A two-dimensional donor in a disc with a harmonic potential and a Robin wall: Temple and Lehmann bounds

In effective atomic units, H = −½∇² − 1/r + ½r² acts in the 2D continuum region r < 1.5, with ∂ψ/∂r = ½ψ at r = 1.5. States go as e^(imφ). Enclose E, the lowest level with m = −1. Levels are counted within that sector.

Bounds, including intermediate ones, are rounded outwards (lower ones down, upper ones up). Gaps and percentages come from the printed numbers.

If E < ρ ≤ E₂, the second level, then (H − E)(H − ρ) ≥ 0. That gives Temple's E ≥ ⟨H⟩ − variance/(ρ − ⟨H⟩) whenever ⟨H⟩ < ρ. A polynomial with one node whose local energy Hψ/ψ is proved to exceed 4.73 shows that E₂ does too. Rounding down, take ρ = 4.7.

Put r = 1.5x and write the radial function as r f(x). On 0 < x < 1,
  Hf = [−16x f″ − 48f′ − (48 − 81x³)f]/(72x).
The measure is x³ dx, and f needs f′(1) = −(1/4)f(1). The first three basis functions are
  f₁ = 5 − x,  Hf₁ = −(8/3)/x + 2/3 + (45/8)x² − (9/8)x³
  f₂ = 9x − 5x²,  Hf₂ = −6/x + 26/9 + (10/3)x + (81/8)x³ − (45/8)x⁴
  f₃ = 13x² − 9x³,  Hf₃ = −208/9 + (64/3)x + 6x² + (117/8)x⁴ − (81/8)x⁵
i, j | ⟨fᵢ, fⱼ⟩ | ⟨fᵢ, Hfⱼ⟩ | ⟨Hfᵢ, Hfⱼ⟩
1, 1 | 53/12 | 2887/20160 | 577021/483840
1, 2 | 85/21 | 3901/10080 | 4730171/1995840
2, 2 | 211/56 | 52301/60480 | 5389987/1140480
1, 3 | 617/168 | 11231/20160 | 25660757/7983360
2, 3 | 97/28 | 98771/83160 | 326167913/51891840
3, 3 | 129/40 | 80009/47520 | 76005577/7983360

Alone, f₁ has ⟨H⟩ = 2887/89040 ≈ 0.03242 and variance 0.2690. Subtracting 0.2690/4.668 ≈ 0.05763 gives E ≥ −0.0253.
The 2×2 secular equation ε² − 4.7494415ε − 0.10046101 ≈ 0 has roots −0.021058 and 4.7706 (rounded up), so E ≤ −0.021058. Lehmann's vector, which maximizes the Temple bound, is near
  f = 2f₁ − f₂ = 10 − 11x + 5x²,
  Hf = (2/3)/x − 14/9 − (10/3)x + (45/4)x² − (99/8)x³ + (45/8)x⁴,
with ⟨H⟩ = −6679/317160 ≈ −0.021059 and variance 0.002675. Subtracting 0.002675/4.721 ≈ 0.000567 gives E ≥ −0.021626.
The 3×3 secular equation ε³ − 19.64968ε² + 70.66484ε + 1.507795 ≈ 0 has roots −0.021212, 4.7705 and 14.901 (rounded up), so E ≤ −0.021212. Lehmann's vector is near
  f = 18f₁ − 8f₂ − f₃ = 90 − 90x + 27x² + 9x³,
  Hf = 12 − 48x + (381/4)x² − (405/4)x³ + (243/8)x⁴ + (81/8)x⁵,
with ⟨H⟩ ≈ −0.0209811 and variance 0.001124. Subtracting 0.001124/4.721 ≈ 0.0002381 gives E ≥ −0.021220.

More polynomials close the gap, which is given relative to Δ = E₂ − E ≈ 4.76:
functions | Ritz upper | Temple with Ritz's vector | Lehmann lower | gap/Δ | seconds
1 | 0.033 | −0.026 | −0.026 | 0.012 | 0.002
2 | −0.02105 | −0.02163 | −0.02163 | 1.2e-4 | 0.002
3 | −0.0212120 | −0.0212291 | −0.0212186 | 1.4e-6 | 0.003
4 | −0.0212136 | −0.0212166 | −0.0212161 | 5.3e-7 | 0.004
6 | −0.0212138916 | −0.0212138932 | −0.0212138928 | 2.5e-10 | 0.007

At ρ = 4.7, raising the lower bound from −0.0212186 to −0.0212138928 closes 71% of the 3-function gap.

The sector's lowest level of H + g/r is concave in g, with slope ⟨1/r⟩. Local-energy bounds put it above 0.07713 at g = 0.1, above −0.12028 at g = −0.1 and below −0.02121 at g = 0. The two chords give 0.9834 ≤ ⟨1/r⟩ ≤ 0.9907.